5 to 21 fermions held together by a linear potential in one dimension

N identical fermions move in the one-dimensional continuum at zero total momentum, with H = Σpᵢ²/2m + Σv(rᵢⱼ) over all pairs and v(r) = r. Units are ħ = m = 1. They have three spin states. Bound the bottom E of the spectrum when these hold 2 + 2 + 1, 4 + 4 + 3 or 7 + 7 + 7 particles.

Bounds are rounded outwards (lower ones down, upper ones up), with each boson energy in the summary rounded up. Gaps come from the printed numbers.

Pairs. At zero total momentum H is the sum over pairs of ap² + v with a = 2/N (Hall–Post), so an even pair is above that operator's lowest even level, and an odd pair above its lowest odd one. Even pairs outnumber odd ones by at most Σ(column − row) over the Young diagram whose columns are the spin populations.
Stars. H is also half the sum, over each choice of a central particle, of the others moving independently around it in ap² + v with a = 1/(N − 1) (Lévy-Leblond). They must fill its levels by Pauli's rule. Let Fₙ be the sum of the lowest n, and F′ₙ the same for particles that must vanish at the centre, which see each odd level twice. A spin state with n particles then contributes [(N − n)Fₙ + nF′ₙ₋₁]/2.
Upper bounds come from determinants of oscillator orbitals, the lowest being exp(−r²/2s). With Q quanta, their internal kinetic energy is (Q + (1/2)(N − 1))/2s, and their potential energy is a sum of Talmi integrals Iₖ, the means of v in the densities r²ᵏ exp(−r²/2s). As v is concave in r², any tangent α + λr² lies above it, and that solvable problem bounds E from the same side (envelope theory).

N = 2 + 2 + 1. At a = 2/5 the even and odd levels are at least 0.750 and 1.722. The diagram gives 2, so at least 4 of the 10 pairs are odd, and E ≥ 6 × 0.750 + 4 × 1.722 ≥ 11.38. At a = 1/4 the lowest states are at or above 0.641, 1.472 and 2.046, so E ≥ 3 F₂ + 2 F′₁ + 2 F₁ = 3 × 2.113 + 2 × 1.472 + 2 × 0.641 ≥ 10.56. The determinant has Q = 2 and ⟨H⟩ = 2/s + (23/4)I₀ + (7/2)I₁ + (3/4)I₂. At s = 0.487, I₀, I₁, … ≈ 0.5568, 1.114, 1.485, so ⟨H⟩ ≈ 4.11 + 8.21 and E ≤ 12.32. The tangent at r = 0.928 has α ≈ 0.4640 and λ ≈ 0.5388, so E ≤ 10α + 4√(10λ) ≤ 13.93.

N = 4 + 4 + 3. At a = 2/11 the even and odd levels are at least 0.577 and 1.324. The diagram gives −5, so at least 30 of the 55 pairs are odd, and E ≥ 25 × 0.577 + 30 × 1.324 ≥ 54.14. At a = 1/10 the lowest states are at or above 0.472, 1.085, 1.507, 1.897 and 2.237, so E ≥ 7 F₄ + 4 F′₃ + 4 F₃ + 1.5 F′₂ = 7 × 4.961 + 4 × 4.067 + 4 × 3.064 + 1.5 × 2.170 ≥ 66.50. The determinant has Q = 15 and ⟨H⟩ ≈ 10/s + 91.716 √s. At s = 0.362, ⟨H⟩ ≈ 27.624 + 55.182 and E ≤ 82.81. The tangent at r = 1.13 has α ≈ 0.5650 and λ ≈ 0.4425, so E ≤ 55α + 20√(22λ) ≤ 93.48.

N = 7 + 7 + 7. At a = 2/21 the even and odd levels are at least 0.465 and 1.067. The diagram gives −42, so at least 126 of the 210 pairs are odd, and E ≥ 84 × 0.465 + 126 × 1.067 ≥ 173.5. At a = 1/20 the lowest states are at or above 0.375, 0.861, 1.196, 1.506, 1.775, 2.033, 2.270 and 2.500, so E ≥ 21 F₇ + 10.5 F′₆ = 21 × 10.016 + 10.5 × 8.800 ≥ 302.7. The determinant has Q = 63 and ⟨H⟩ ≈ 36.5/s + 470.0 √s. At s = 0.289, ⟨H⟩ ≈ 126.3 + 252.7 and E ≤ 379.0. The tangent at r = 1.36 has α ≈ 0.6800 and λ ≈ 0.3676, so E ≤ 210α + 73√(42λ) ≤ 429.7.

Summary. The first bound puts every pair in the even level. The gap is between the best lower bound and the upper one, relative to the trial state's kinetic energy.
N | no Pauli rule | parity | stars | upper bound | gap
2 + 2 + 1 | 7.50 | 11.38 | 10.56 | 12.32 | 23% (parity)
4 + 4 + 3 | 31.73 | 54.14 | 66.50 | 82.81 | 59% (stars)
7 + 7 + 7 | 97.6 | 173.5 | 302.7 | 379.0 | 60% (stars)
Subtracting the energy of a Gaussian state of as many bosons proves that antisymmetry costs at least 11.38 − 7.55 = 3.83 for N = 5, 66.50 − 31.92 = 34.58 for N = 11 and 302.7 − 98.3 = 204.4 for N = 21.